Weighted clusters for a compass–Γ-type model on a bond-depleted diamond lattice, K = (1, 1), Γ = 0.5

Spins 1/2 with Pauli matrices σ = (X, Y, Z) sit on an infinite diamond lattice with 1/4 of its bonds removed. Its 3D cell has eight sites (A1 to A4, B1 to B4), and B2(0,0,1) is B2 shifted by (0,0,1) cells. Each cell's twelve bonds form two symmetry classes:
class 1, K₁ = 1: x-bonds A1–B2, A2–B4, A3–B1, A4–B3; y-bonds A1–B1, A2–B3, A3–B2(0,0,1), A4–B4(0,0,1) (making chains)
class 2, K₂ = 1: z-bonds A1–A2, A1–A4(0,−1,0), A2–A3(1,0,−1), A3–A4(−1,−1,0) (making chains)
H = Σ K σᵞᵢσᵞⱼ + Γ Σ (σᵅᵢσᵝⱼ + σᵝᵢσᵅⱼ) counts each bond once, with Γ = 0.5. Here γ is the bond's own axis, and α and β are the other two. Bound the ground-state energy per site, e.

Bounds are rounded outwards (lower ones down, upper ones up). Unless stated otherwise, gaps and percentages come from the printed numbers.

Let k₁, k₂ be the means of ⟨σᵞσᵞ⟩ over each class and g₁, g₂ those of ⟨σᵅσᵝ + σᵝσᵅ⟩ over each class. Then e = k₁ + 0.5 k₂ + 0.5 g₁ + 0.25 g₂. A symmetry that permutes the bonds' axes permutes X, Y and Z with them, by a rotation that includes time reversal if the permutation is odd. One bond is diagonal in Bell states, with levels −1, −1, 0, 2. Term by term, e ≥ −(3/2) × 1 = −1.5000.

Any state bounds e from above. These repeat a unit along the given cell vectors, perhaps with commuting or disjoint gates on top, so that interval arithmetic can evaluate them on the infinite lattice.
optimized unit | repeated by | e ≤
eight unentangled spins | (1,0,0) (0,1,0) (0,0,1) | −1.0310
eight spins with 12 commuting gates exp(−iθSᶻSᶻ), one a bond, in local axes | (1,0,0) (0,1,0) (0,0,1) | −1.0502
one 16-site cluster | (1,1,0) (1,0,1) (0,1,1) | −1.0477
one 16-site cluster joined by four 4-site gates | (1,1,0) (1,−1,0) (0,0,1) | −1.0533

For Anderson's cluster bound, spread one cell's total couplings, 8 for k₁, 4 for k₂, 4 for g₁ and 2 for g₂, over the matching terms in a cluster, to make an operator W. Averaged over its symmetry copies, ⟨W⟩ = 8e in the ground state, so e ≥ λ/8 for its lowest eigenvalue λ. The weights can be tuned, and other terms added with weights that cancel over equivalent places, since neither changes that average. These are five of 38 clusters tried with tuned weights, each the best trade-off of bound and simplicity in its size range, except IV, picked as a weaker contrast:
I, a class-1 bond with three of its four neighbours: A1, B2, A3(0,0,−1), A4(0,−1,0), B1
II, a class-1 bond with its four neighbours and one further site: A1, B2, A2, A3(0,0,−1), A4(0,−1,0), B1, B4
III, a class-2 bond with its six neighbours: A1, A2, A4(0,−1,0), A3(1,0,−1), B1, B4, B2, B3
IV, a class-2 bond with four of its six neighbours and two further sites: A1, A2, A4(0,−1,0), A3(1,0,−1), B1, B4, A3(1,0,0), A4(0,−1,−1)
V, a class-2 bond with its six neighbours and two further sites: A1, A2, A4(0,−1,0), A3(1,0,−1), B1, B4, B2, B3, A3, A4(0,0,−1)

The table has certified lower bounds on e, with the number of free weights in brackets. The gap is from a row's best bound to the best trial state's energy, relative to that energy's magnitude, 1.0533.
cluster | sites | bonds by class | equal weights | tuned weights | added pair terms | added four-site terms | gap | seconds
I | 5 | 3+1 | −1.2070 | −1.1096 (4) | −1.1070 (29) | none free | 5.1% | 0.2
II | 7 | 4+2 | −1.1884 | −1.0944 (8) | −1.0789 (82) | not run | 2.4% | 2
III | 8 | 4+3 | −1.0889 | −1.0821 (4) | −1.0770 (44) | not run | 2.3% | 2
IV | 8 | 2+5 | −1.3095 | −1.2688 (4) | −1.1686 (44) | not run | 11% | 1
V | 10 | 6+3 | −1.1987 | −1.0755 (6) | −1.0692 (57) | not run | 1.5% | 11
On V, tuned weights close 85% of the gap from −1.1987 and added pair terms 4.3%. The 7 sites of II beat the 8 of IV by 0.0897.

Number the sites of III from 1 to 8. Each row's terms share its weight evenly.
for | terms | equal weight | mean in a ground state of that W | tuned weight
k₁ | 1–5, 2–6 | 4 | −0.597 | 4
k₁ | 1–7, 2–8 | 4 | −0.597 | 4
k₂ | 1–2 | 4/3 | −0.249 | 2.6
k₂ | 1–3, 2–4 | 8/3 | −0.374 | 1.4
g₁ | 1–5, 2–6 | 2 | −0.354 | 2
g₁ | 1–7, 2–8 | 2 | −0.354 | 2
g₂ | 1–2 | 2/3 | −0.672 | 1.2
g₂ | 1–3, 2–4 | 4/3 | −0.557 | 0.8
Equal weights let k₂ be −0.374 on 1–3 but −0.249 on the equivalent 1–2. Tuning gives these two terms the weights 0.70 and 2.6, and both means become −0.298 in a mixture of the tuned W's lowest states. With these rounded weights, interval Cholesky factorization proves W ≥ −8.6566, so e ≥ −1.0821.

That optimum still tells apart operators that the lattice makes equivalent. Added terms equalize the sets (a) and (b) in turn, each the best of up to four tried, using two of the 40 further free weights.
set | added terms | mean just before its turn | weight
(a) | Z₂X₅, Z₁Y₆ | 0.081 | −0.4
(a) | Z₄X₈, Z₃Y₇ | 0.163 | 0.4
(b) | Z₁X₈, Z₂Y₇ | 0.055 | −0.4
(b) | Z₃X₅, Z₄Y₆ | 0.192 | 0.4
The eight earlier weights are now 4, 4, 3, 1, 2, 2, 1.9, 0.1. With this rounding, W ≥ −8.6203, so e ≥ −1.0776, a gain of 0.0045. With unrounded weights, the two steps bring 22% and 78% of the gain. The table's −1.0770 comes from a separate certificate, with all 44 free weights tuned to seven decimals.

The best lower bound is the table's entry for V with added pair terms, whose certificate isn't printed. So −1.0692 ≤ e ≤ −1.0533, which is 0.0223 to 0.0382 below the unentangled state's −1.0310. Diagonalizing 16 sites with periods (1,1,0) (1,−1,0) (0,0,1) gives an uncertified −1.0588.
uncertified mean | optimum of cluster V | best trial state | difference × coefficient in e
k₁ | −0.4271 | −0.3806 | 0.0465
k₂ | −0.5629 | −0.5718 | −0.0045
g₁ | −0.5162 | −0.5742 | −0.0290
g₂ | −0.4098 | −0.3993 | 0.0026
The last column adds up to 0.0156, which differs from cluster V's gap of 0.0159 owing to rounding.

Retuning cluster III, without added terms, at other values of Γ gives these bounds, beside its uncertified means:
Γ | e ≥ | k₁ | k₂ | g₁ | g₂
−0.1 | −0.8610 | −0.59 | −0.46 | 0.29 | 0.28
0.1 | −0.8610 | −0.59 | −0.46 | −0.29 | −0.27
0.3 | −0.9596 | −0.61 | −0.38 | −0.30 | −0.51
0.7 | −1.2294 | −0.55 | −0.23 | −0.42 | −0.75
0.9 | −1.4032 | −0.47 | −0.17 | −0.52 | −0.83
1.3 | −1.8258 | −0.22 | −0.17 | −0.76 | −0.82
Used as a trial state at another Γ, the original ground state has energy e + (g₁ + 0.5 g₂)(Γ − 0.5), which can't be below that row's bound. Since e ≤ −1.0533, Γ = 0.9 gives g₁ + 0.5 g₂ ≥ (−1.4032 + 1.0533)/0.4 ≥ −0.875 and Γ = 0.1 gives g₁ + 0.5 g₂ ≤ (−0.8610 + 1.0533)/(−0.4) ≤ −0.480.